Casimir inequalities for the spin-1 Heisenberg J₁–J₂ chain

Each site n ∈ ℤ has a spin Sₙ of length 1 (ħ = 1), and

H = Σₙ [Sₙ·Sₙ₊₁ + Sₙ·Sₙ₊₂].

Bound the ground-state energy per site, e, in exact rationals by adding angular momenta.

Bounds and percentage ranges are rounded outwards (lower ends down, upper ends up), but a fraction's decimal after ≈ is rounded to the nearest. The gap and percentages come from the printed bounds.

Averaged over n, let x = ⟨Sₙ·Sₙ₊₁⟩ and y = ⟨Sₙ·Sₙ₊₂⟩, so that e = x + y. A block here is two groups of spins, with one coupling inside each and one between them. The pairs in a group of total length A add up to [A(A + 1) − Σs(s + 1)]/2, and groups of lengths A ≥ B have a scalar product in [−B(A + 1), AB]. A block's lowest level is a linear inequality on the means, and a linear program combines these.

Single bonds give x ≥ −2 and y ≥ −2, so e ≥ −2 − 2 = −4.

Blocks of three spins:
- With S₁ + S₃ of length 0, 1 or 2, S₂·(S₁ + S₃) + 2 S₁·S₃ is at least 0 − 4 = −4, −2 − 2 = −4 or −3 + 2 = −1, so x + y ≥ −2 (the last optimum had −4).
Then e = (x + y) ≥ −2. An optimal point is x = −1, y = −1.

Blocks of up to four spins:
- With S₂ + S₃ of length 0, 1 or 2, 2 (S₁ + S₄)·(S₂ + S₃) + 3 S₂·S₃ is at least 0 − 6 = −6, −6 − 3 = −9 or −12 + 3 = −9, so 7x + 4y ≥ −9 (was −11).
- S₃·(S₁ + S₅) ≥ −1×(2 + 1), so y ≥ −3/2.
Then e = (1/7)(7x + 4y) + (3/7)y ≥ −9/7 − 9/14 = −27/14 ≈ −1.9286. An optimal point is x = −3/7, y = −3/2. Such blocks of five or six gain nothing in x and y alone.

Bring in the uncoupled p = ⟨Sₙ·Sₙ₊₃⟩ and q = ⟨Sₙ·Sₙ₊₄⟩, which must cancel in the end:
- With S₁ + S₂ + S₄ + S₅ of length 0, 1, 2, 3 or 4, 3 S₃·(S₁ + S₂ + S₄ + S₅) + S₁·S₂ + S₁·S₄ + S₁·S₅ + S₂·S₄ + S₂·S₅ + S₄·S₅ is at least −4, −9, −10, −10 or −9, so 8x + 7y + 2p + q ≥ −10.
- With S₃ + S₅ of length 0, 1 or 2, (S₃ + S₅)·(S₁ + S₄ + S₇) + 4 S₃·S₅ is at least 0 − 8 = −8, −4 − 4 = −8 or −8 + 4 = −4, so x + 3y + q ≥ −4.
- With S₁ + S₂ of length 0, 1 or 2, −2 S₅·(S₁ + S₂) + S₁·S₂ is at least 0 − 2 = −2, −2 − 1 = −3 or −4 + 1 = −3, so x − 2p − 2q ≥ −3.
Then e = (1/10)(8x + 7y + 2p + q) + (1/10)(x + 3y + q) + (1/10)(x − 2p − 2q) ≥ −1 − 2/5 − 3/10 = −17/10 = −1.7. An optimal point is x = −2/5, y = −13/10, p = 1, q = 3/10.

All two-group blocks of up to six among seven consecutive spins, with 6 unknowns, give e ≥ −130/77 ≈ −1.6883 from 5 inequalities, a separate certificate that is not printed. The uncoupled p and q were picked with hindsight, by trying subsets of the means in this program's certificate.

From above, take products of blocks in which two groups at full length are coupled to their least total spin. The projection theorem gives the moments, and a bond between blocks has their product. Periods of 1, 2, 3, 4 and 6 sites were searched.
- Single spins, repeated every four sites: point S₁, S₄ up and S₂, S₃ down. Then x = (−2×1 + 2×1)/4 = 0 and y = −1, so e ≤ −1.
- Pairs: nothing lower was found.
- Up to four spins, repeated every four sites: couple S₁ + S₄ (spin 2) with S₂ + S₃ (spin 2) to a singlet, so that, for example, ⟨S₁·S₂⟩ = −3/2. Then x = (−2×3/2 + 1 + 0)/4 = −1/2 and y = (−2×3/2 + 2×0)/4 = −3/4, so e ≤ −5/4 = −1.25.

Numerically, weighted clusters of 8 spins certify e ≥ −1.598 (0.8 s), and a matrix-product state of bond dimension 32 certifies e ≤ −1.522 (1 s). The gap between the rational bounds −130/77 (from all two-group blocks) and −5/4 is 0.438, about 29% of |e| ≈ 1.522. By the numerical bounds, the rational lower bound's own error is 20 to 38% of that gap.

The matrix-product state has x = −0.299, y = −1.223, p = 0.487 and q = 0.477 (uncertified). Its excess over −17/10, which includes its own error, is the sum of each inequality's slack times its multiplier:

inequality | slack | multiplier | product
8x + 7y + 2p + q ≥ −10 | 0.498 | 1/10 | 0.050
x + 3y + q ≥ −4 | 0.509 | 1/10 | 0.051
x − 2p − 2q ≥ −3 | 0.773 | 1/10 | 0.077

These products, from the rounded means, add up to 0.178.

With coupling J on the y bonds, e = x + Jy. Keep to coupled pairs. Other blocks then matter too:
- S₂·(S₁ + S₃) ≥ −1×(2 + 1), so x ≥ −3/2.
- With S₁ + S₃ of length 0, 1 or 2, 2 S₂·(S₁ + S₃) + S₁·S₃ is at least 0 − 2 = −2, −4 − 1 = −5 or −6 + 1 = −5, so 4x + y ≥ −5.
- With S₂ + S₃ of length 0, 1 or 2, (S₁ + S₄)·(S₂ + S₃) + 3 S₂·S₃ is at least 0 − 6 = −6, −3 − 3 = −6 or −6 + 3 = −3, so 5x + 2y ≥ −6.

J | optimal x, y | e ≥
0 to 1/4 | −3/2, 1 | −3/2 + J
1/4 to 2/5 | −4/3, 1/3 | −4/3 + (1/3)J
2/5 to 4/7 | −1, −1/2 | −1 − (1/2)J
4/7 to 4 | −3/7, −3/2 | −3/7 − (3/2)J